Enclosing the natural occupation numbers of trifluoroacetic acid

Trifluoroacetic acid, C₂HF₃O₂, has the SMILES OC(=O)C(F)(F)F, whose order numbers its heavy atoms. The conformer taken has these (x, y, z) in Å: O1 (−0.04, 0.96, −1.19), C2 (0.03, −0.24, −0.60), O3 (0.06, −1.31, −1.16), C4 (0.02, −0.09, 0.93), F5 (0.38, −1.24, 1.51), F6 (−1.23, 0.23, 1.34), F7 (0.85, 0.88, 1.33), H on O1 (−0.07, 0.81, −2.15). Ĥ is the Coulomb Hamiltonian of 42 electrons (14 more are frozen) in 22 orbitals: 8a² 9a² 10a² 11a² 12a² 13a² 14a² 15a² 16a² 17a² 18a² 19a² 20a² 21a² 22a² 23a² 24a² 25a² 26a² 27a² 28a² of Hartree–Fock (RHF) in cc-pVDZ, and the lowest of the 8 virtual combinations closest to the STO-3G space. Its rounded integrals define a finite-basis problem, not the continuum one. Energies are in mEh, with totals counted from E(RHF) = −524.404 Eh. The Fock levels are 8a −1753 (28% on F7), 9a −1661 (50% on F7), 10a −1656 (59% on F6), 11a −1510 (45% on O1), 12a −1410 (46% on O3), 13a −1048 (31% on C4), 14a −917, 15a −847, 16a −843 (34% on F6), 17a −814 (29% on O1), 18a −744 (45% on O3), 19a −728 (42% on F6), 20a −725 (40% on F7), 21a −688 (23% on O1), 22a −683 (34% on F6), 23a −679 (50% on F5), 24a −665 (36% on F6), 25a −656 (42% on O1), 26a −613 (30% on O1), 27a −520 (53% on O3), 28a −500 (72% on O3) and 29a 187 (54% on C2). Percentages are uncertified weights of orbitals on atoms and, below, of vectors in excitations i → a of the RHF determinant (only the largest are listed).

ψ is the lowest of 253 ¹A states (in C₁), and n₁ ≥ … ≥ n₂₂ are the eigenvalues of its spin-summed one-electron density matrix. Given sharp floors L under its energy and β under the next level, bound them from the energies E and occupations of trial states φ: the normalized Møller–Plesset wavefunctions through a given order. Bounds are rounded outwards. Widths are taken from the printed bounds; other table entries, intermediate steps and diagnostics use unrounded values.

The margin (±) from Weyl's inequality is rounded up.

The second ¹A level (89% 28a → 29a), rounded down, is β = 234. A verified Cholesky factorization of Ĥ − β plus a rank-one term proves that only ψ lies below it (this step needs the whole matrix, and is not timed below). A converged Temple bound gives L ≈ −24.018. By Eckart, the angle between φ and ψ has sin²θ ≤ (E − L)/(β − L). Half of any orbital's occupation is a probability, sin²α, and no measurement separates two states by more than their angle, so α moves by at most θ. By min–max this holds for each n_k.

Order 2 lies 0.66475 above L, so θ ≤ arcsin √(0.66475/258.018) ≈ 0.05078. Its n₂₂ = 0.0346 has α = 0.1318, so ψ's lies between 2 sin²(0.1318 − θ) and 2 sin²(0.1318 + θ), in [0.013, 0.066]. Its n₂₁ = 1.9699 has α = 1.4477, so ψ's lies between 2 sin²(1.4477 − θ) and 2 sin²(1.4477 + θ), in [1.940, 1.990]. Weyl's inequality with the trace distance gives only n₂₂ = 0.0346 ± 0.102, which does not even prove it positive. The last column divides by the uncertified true n₂₂ = 0.0474.
φ | dimension | ms to find φ | E − L | θ ≤ | true θ (uncertified) | n₂₁ of φ | of ψ | n₂₂ of φ | of ψ | width/n₂₂
RHF | 1 | <0.1 | 24.0 | 0.311 | 0.16 | 2 | [1.813, 2] | 0 | [0, 0.187] | 3.9
order 1 | 253 | 0.4 | 3.38 | 0.115 | 0.070 | 1.9836 | [1.916, 2] | 0.0205 | [0, 0.092] | 1.9
order 2 | 253 | 0.5 | 0.665 | 0.0508 | 0.033 | 1.9699 | [1.940, 1.990] | 0.0346 | [0.013, 0.066] | 1.1
order 3 | 253 | 0.7 | 0.131 | 0.0226 | 0.015 | 1.9628 | [1.949, 1.975] | 0.0416 | [0.029, 0.056] | 0.57
order 4 | 253 | 0.8 | 0.0247 | 0.00978 | 0.0065 | 1.9595 | [1.953, 1.965] | 0.0449 | [0.039, 0.051] | 0.25
order 6 | 253 | 1 | 0.000676 | 0.00162 | 0.0011 | 1.9573 | [1.9563, 1.9582] | 0.0470 | [0.0459, 0.0480] | 0.044

With order 6's θ ≤ 0.00162, the largest occupations are:
occupation | φ's natural orbital | in φ | α | in ψ
n₁, n₂, n₃, n₄, n₅ | degenerate | 2.0000 | 1.5708 | [1.999992, 2]
n₆ | 36% 9a | 2.0000 | 1.5704 | [1.999991, 2]
n₇, n₈ | degenerate | 2.0000 | 1.5702 | [1.999990, 2]
n₉ | 21% 18a | 2.0000 | 1.5701 | [1.999989, 2]
n₁₀ | 47% 10a | 2.0000 | 1.5700 | [1.999987, 2]
n₁₁ | 27% 24a | 2.0000 | 1.5692 | [1.999979, 2]
n₁₂ | 57% 12a | 2.0000 | 1.5687 | [1.999973, 2]
n₁₃ | 33% 11a | 2.0000 | 1.5680 | [1.999961, 1.999998]
n₁₄ | 27% 20a | 2.0000 | 1.5678 | [1.999956, 1.999996]
n₁₅ | 28% 17a | 2.0000 | 1.5658 | [1.999912, 1.999978]
n₁₆ | 31% 28a | 1.9999 | 1.5646 | [1.999876, 1.999958]

Between 0.02 and 1.98, a common rule for choosing active orbitals, lie n₂₁ to n₂₂, and provably no others. Lowering L by 0.1 would widen n₂₂ to [0.035, 0.060], by 1 to [0.016, 0.092] and by 10 to [0, 0.233].

Varying C2–C4 (moving its two sides rigidly), with new orbitals, order 6 gives:
C2–C4 | E − L | β − L | θ ≤ | n₂₁ of φ | of ψ | n₂₂ of φ | of ψ
1.30 Å | 0.000619 | 245 | 0.00159 | 1.9554 (27a) | [1.9544, 1.9564] | 0.0490 (29a) | [0.0479, 0.0500]
1.54 Å | 0.000676 | 258 | 0.00162 | 1.9573 (27a) | [1.9563, 1.9582] | 0.0470 (29a) | [0.0459, 0.0480]
1.80 Å | 0.000786 | 263 | 0.00173 | 1.9579 (27a) | [1.9569, 1.9590] | 0.0465 (29a) | [0.0454, 0.0476]
2.10 Å | 0.000249 | 372 | 0.000819 | 1.9156 (28a) | [1.9149, 1.9163] | 0.0866 (29a) | [0.0859, 0.0873]
2.50 Å | 0.00146 | 285 | 0.00227 | 1.7983 (28a) | [1.7955, 1.8011] | 0.2049 (29a) | [0.2021, 0.2077]